When does the tail 1/r⁶ + 4/r¹⁰ outside a hard core first bind in the d wave? Pointwise and averaged bounds

Take H = −∇² − g v(r) (ħ = 1, mass ½) in the continuum in three dimensions, with v(r) = 1/r⁶ + 4/r¹⁰ outside a hard core at r = 1, where the wavefunction vanishes. Bound states with ℓ = 2 appear at g = g₁, g₂, …. Write the radial function at zero energy as f/r³, and bound g₁ by iterating from f₀ = 1. Compare the start 1 − 1/r⁴, and the case of ℓ = 3.

Bounds are rounded outwards (lower ones down, upper ones up), and Temple's parameter ρ is rounded down. Errors and gaps come from the printed numbers.

Let h = Gf be the bounded solution of −h″ + 4h′/r = v f with h(1) = 0. G has a positive kernel and eigenvalues 1/gⱼ, so g₁ lies between the extremes of f/Gf for any positive f (Collatz–Wielandt). Put fₙ₊₁ = Gfₙ.

v f₀ = 1/r⁶ + 4/r¹⁰
f₁ = 31/468 − 1/(36r⁴) − 1/(26r⁸)
f₀/f₁ has its minimum 1/(31/468) = 468/31 ≈ 15.097 at r = ∞, and diverges at r = 1. Indeed f₀ − (468/31)f₁ = z⁴(13 + 18z⁴)/31 ≥ 0, with z = 1/r.
v f₁ = 31/(468r⁶) + 37/(156r¹⁰) − 35/(234r¹⁴) − 2/(13r¹⁸)
f₂ = 152707/52127712 − 31/(16848r⁴) − 37/(16224r⁸) + 35/(47736r¹²) + 1/(2184r¹⁶)
f₁/f₂ has its minimum (31/468)/(152707/52127712) = 3452904/152707 ≈ 22.611 at r = ∞, and has its maximum, from the slopes, (49/117)/(15443/1628991) = 682227/15443 ≈ 44.177 at r = 1. Indeed f₁ − (3452904/152707)f₂ = z⁴(1 − z⁴)(25337 + 49352z⁴ + 18972z⁸)/1832484 ≥ 0, with z = 1/r. Then f₃ and f₄ are found in the same way, but not written out.

G is symmetric, so aᵢ₊ⱼ = ∫₁^∞ v fᵢ fⱼ dr/r⁴ depends only on i + j, and each aₖ/aₖ₊₁ is a Rayleigh quotient above g₁.
a₀ = 1/9 + 4/13 = 49/117 ≈ 0.4188034
a₁ = 31/4212 + 37/2028 − 35/3978 − 2/273 = 15443/1628991 ≈ 0.009480101, a₀/a₁ = 682227/15443 ≈ 44.17710
a₂ ≈ 0.00031755224, a₁/a₂ ≈ 29.85368
a₃ ≈ 0.000011300946, a₂/a₃ ≈ 28.09962
a₄ ≈ 4.0792008×10⁻⁷, a₃/a₄ ≈ 27.70382

Temple's inequality needs a number ρ ≤ g₂. Here Tr G = ∫₁^∞ r v (1 − 1/r⁵) dr/5 = 31/468 ≈ 0.066239, so g₁ ≤ a₁/a₂ ≤ 29.86 gives g₂ ≥ 1/(31/468 − 1/29.86) ≥ 30.5. Likewise Tr G² = 9587/6515964 ≈ 0.0014713 gives g₂ ≥ 53.4. With ρ = 53.4, g₁ ≥ (ρaₖ₊₁ − aₖ)/(ρaₖ₊₂ − aₖ₊₁) if the numerator is positive, and k = 0 gives about 0.0874340/0.00747719. The row for fₙ gives the extremes of fₙ₋₁/fₙ, and then Temple's lower and Rayleigh's upper bound from the unrounded moments up to a₂ₙ, each pair with its relative gap.

iterate | least ratio | greatest | gap/g₁ | Temple | Rayleigh | gap/g₁
f₁ | 15.0 | none | open | 11.6 | 29.9 | 66%
f₂ | 22.6 | 44.2 | 78% | 27.27 | 27.71 | 1.6%
f₃ | 25.8 | 29.9 | 15% | 27.539 | 27.571 | 0.12%
f₄ | 26.98 | 28.10 | 4.1% | 27.5574 | 27.55998 | 0.0094%

A validated node count gives 27.558993 < g₁ < 27.558994, and g₂ ≈ 94.63. Measured from the middle of that interval, the last step divided the least ratio's error by 3.0 and Rayleigh's by 12. Knowing g₂ ≥ 94.6 would raise Temple's bound at f₂ to 27.539, and cut its error from 1.0% to 0.073%.

Starting instead from f₀ = 1 − 1/r⁴:
v f₀ = 1/r⁶ + 3/r¹⁰ − 4/r¹⁴
f₁ = 589/15912 − 1/(36r⁴) − 3/(104r⁸) + 1/(51r¹²)
f₀/f₁ has an interior minimum just above 26.2 at r ≈ 1.4, and has its maximum, from the slopes, 4/(212/1989) = 1989/53 ≈ 37.528 at r = 1. Then f₂ is found in the same way, but not written out.
a₀ = 1/9 + 2/13 − 7/17 + 4/21 = 608/13923 ≈ 0.04366875
a₁ = 589/143208 + 1325/206856 − 4141/270504 + 703/334152 + 77/11050 − 4/1479 ≈ 0.001577488, a₀/a₁ = 54796950/1979483 ≈ 27.68246
a₂ ≈ 0.00005717824, a₁/a₂ ≈ 27.58896
So a₁/a₂ gives g₁ ≤ 27.589, an error of 0.11% instead of 8.5%, and f₁/f₂ lies between 27.00 and 28.8, a gap of 6.5% instead of 78%.

For ℓ = 3, the radial function is f/r⁴, −h″ + 6h′/r = v f with h(1) = 0, and aᵢ₊ⱼ = ∫₁^∞ v fᵢ fⱼ dr/r⁶. From f₀ = 1:
v f₀ = 1/r⁶ + 4/r¹⁰
f₁ = 37/660 − 1/(44r⁴) − 1/(30r⁸)
f₀/f₁ has its minimum 1/(37/660) = 660/37 ≈ 17.838 at r = ∞, and diverges at r = 1. Indeed f₀ − (660/37)f₁ = z⁴(15 + 22z⁴)/37 ≥ 0, with z = 1/r.
v f₁ = 37/(660r⁶) + 133/(660r¹⁰) − 41/(330r¹⁴) − 2/(15r¹⁸)
f₂ = 259667/126904800 − 37/(29040r⁴) − 133/(79200r⁸) + 41/(75240r¹²) + 1/(2760r¹⁶)
f₁/f₂ has its minimum (37/660)/(259667/126904800) = 7114360/259667 ≈ 27.398 at r = ∞, and has its maximum, from the slopes, (59/165)/(73699/11897325) = 4254195/73699 ≈ 57.724 at r = 1. Indeed f₁ − (7114360/259667)f₂ = z⁴(1 − z⁴)(113865 + 232360z⁴ + 92796z⁸)/9348012 ≥ 0, with z = 1/r.
a₀ = 1/11 + 4/15 = 59/165 ≈ 0.3575758
a₁ = 37/7260 + 133/9900 − 41/6270 − 2/345 = 73699/11897325 ≈ 0.006194586, a₀/a₁ = 4254195/73699 ≈ 57.72392
a₂ ≈ 0.00016263973, a₁/a₂ ≈ 38.08778
a₃ ≈ 4.5746575×10⁻⁶, a₂/a₃ ≈ 35.55233
a₄ ≈ 1.3092272×10⁻⁷, a₃/a₄ ≈ 34.94166
Tr G² = 45187/47589300 ≈ 0.00094952 and g₁ ≤ a₁/a₂ ≤ 38.09 allow ρ = 61.9. Temple's quotient at f₂ is about 0.000120532/(3.52946×10⁻⁶), so the moments give 34.15 ≤ g₁ ≤ 34.95, while f₁/f₂ lies between 27.3 and 57.8. These gaps are 2.3% and 88% of the node count's g₁ ≈ 34.69.